Bose–Hubbard model on the ruby lattice at filling 2

Each site of the infinite ruby lattice (the 3.4.6.4 tiling) holds any number of bosons, n = b†b. A site has 2 hexagon bonds and 2 triangle bonds.
H = −Σ_hexagon K_ij − ½ Σ_triangle K_ij + Σ u_i, with K_ij = b_i†b_j + h.c. and u = 8n(n − 1).
Bound e, the lowest energy per site at mean density ⟨n⟩ = 2.

Bounds and percentage ranges are rounded outwards (lower ends down, upper ends up). Gaps and other percentages come from the printed numbers.

Anderson's bound writes H as a sum of overlapping cluster Hamiltonians h, each at least its lowest level. A chemical potential handles the density: replacing u by v = u − 17.5n shifts e by −35. Each h conserves N = Σ n, so small N can be diagonalized (levels at or near the minimum are rounded down, to certified floors). For the tail of large N, h is bounded by a sum of one-site floors, since ±K_ij ≤ n_i + n_j.
A hexagon bond has h = −K₁₂ + (1/3)(v₁ + v₂). On |2, 2⟩, |3, 1⟩, |4, 0⟩ (symmetrized) it is [−38/3, −2√3, 0; −2√3, −22/3, −2; 0, −2, 26/3]. For N = 0…4 the lowest levels are 0, −6.833, −12.333, −14.399, −14.406. For whole n the floor is (8/3)n² − 9.5n ≥ 3n − 43/3 on each end, so h ≥ 3N − 86/3, which is at least −13.6667 from N = 5 on.
A triangle bond has 1/2 times the h of a hexagon bond.
So e ≥ 35 − 14.406 − 7.203 ≥ 13.391.

For the star of bonds around a site, let h be 0.65u − 14.44n at the centre, plus the mean of 0.26u − 5.5n − K over its 2 hexagon neighbours, plus the mean of 0.09u − 1.74n − 0.5K over its 2 triangle neighbours. For N = 0…15 the lowest levels are 0, −14.492, −19.096, −22.167, −24.784, −26.063, −27.101, −27.964, −28.564, −28.871, −28.9542, −28.692, −28.182, −27.411, −26.374, −25.097. For whole n the floor is 5.2n² − 21.14n ≥ n − 23.48 on the centre, 1.04n² − 4.29n ≥ n − 6.51 on each of 2 tips and 0.36n² − 1.48n ≥ n − 4.2 on each of 2 tips, so h ≥ N − 44.9, which is at least −28.9 from N = 16 on. The stars add up to H with u replaced by u − 21.68n, so e ≥ 43.36 − 28.9542 ≥ 14.405.

Trial states bound e from above. The best Gutzwiller product of one-site states that was found has probabilities P(0), P(1), … ≈ 0.001, 0.134, 0.732, 0.130, 0.003, <0.001, … with |⟨b⟩| = 1.03. From its unrounded amplitudes, on-site energy 18.251 and hopping −3.185 give e ≤ 15.066. Products of clusters of 2 sites, holding 1/2 of the hexagon bonds, give 14.972. Those of 3 sites, holding 2/3 of the hexagon bonds, give 14.937. Those of 4 sites, holding 2/3 of the hexagon bonds and 1/6 of the triangle bonds, give 14.927.

In the table, a cluster's bonds first have equal weights within a class, each with its share of its ends. Then each u, n and bond gets its own weight. The chemical potential is optimized for every entry. Sectors up to the listed N (lower for a row's smaller clusters) are certified one by one, on symmetric states, which hold the lowest level by Perron–Frobenius. A star's rim is the bonds among its tips. Gaps from the reweighted bounds to 14.927 are relative to T = 3.20, the size of the hopping energy in the cluster product.
clusters | sites | N ≤ | states in the largest sector | e ≥ (equal) | e ≥ (reweighted) | gap | seconds
bonds | 2, 2 | 24 | 13 | 13.391 | 13.391 | 48% | 0.3
triangles + hexagon bonds | 3, 2 | 9 | 12 | 13.589 | 13.589 | 42% | 0.1
4-rings | 4 | 12 | 119 | 14.114 | 14.114 | 25% | 0.1
stars | 5 | 18 | 2200 | 14.350 | 14.407 | 16% | 2
stars with their rims | 5 | 18 | 2200 | 14.287 | 14.407 | 16% | 3

Once averaged over the lattice's symmetries, a state has the same ⟨n⟩, ⟨u⟩ and ⟨K⟩ throughout each class, and reweighting exploits that. The optimum of the equally weighted stars has these uncertified averages:
part | averages | its best share of the class's u or K
α: 1 site of degree 4 | ⟨n⟩ = 2.00, ⟨u⟩ = 18.05 | 0.64
β: 2 sites of degree 1 | ⟨n⟩ = 2.00, ⟨u⟩ = 17.61 | 0.26
γ: 2 sites of degree 1 | ⟨n⟩ = 2.00, ⟨u⟩ = 17.12 | 0.10
2 hexagon bonds α–β | ⟨K⟩ = 2.39 | 1.00
2 triangle bonds α–γ | ⟨K⟩ = 2.01 | 1.00
After reweighting, ⟨u⟩ = 17.85 on sites, ⟨K⟩ = 2.36 on hexagon bonds and ⟨K⟩ = 2.16 on triangle bonds. Leaving the weights of n or of u unoptimized gives 14.366 or 14.350. With all weights free, also making equivalent sites agree on every P(n) up to n = 5 adds nothing visible. At the reweighted optimum (14.407) the 5-site cluster has N = 10, and P(n) ≈ 0.001, 0.111, 0.777, 0.109, 0.002, <0.001, … on a site of degree 4, against 0.001, 0.127, 0.746, 0.123, 0.003, <0.001, … in the cluster product. Thus 14.407 ≤ e ≤ 14.927, and the Gutzwiller bound is too high by 4.3% to 21% of T.

With the hopping scaled by s, using reweighted stars:
s | e ≥ | Gutzwiller e ≤ | its largest |⟨b⟩|
1/4 | 15.931 | 16.000 | 0
1/2 | 15.675 | 16.000 | 0
3/4 | 15.166 | 15.744 | 0.84
5/4 | 13.470 | 14.192 | 1.12
3/2 | 12.420 | 13.206 | 1.17
2 | 10.120 | 11.028 | 1.23
As e is concave in s, the true hopping energy at s = 1 is at least (10.12 − 14.927)/1 = −4.807 and at most (14.927 − 15.675)/0.5 = −1.496.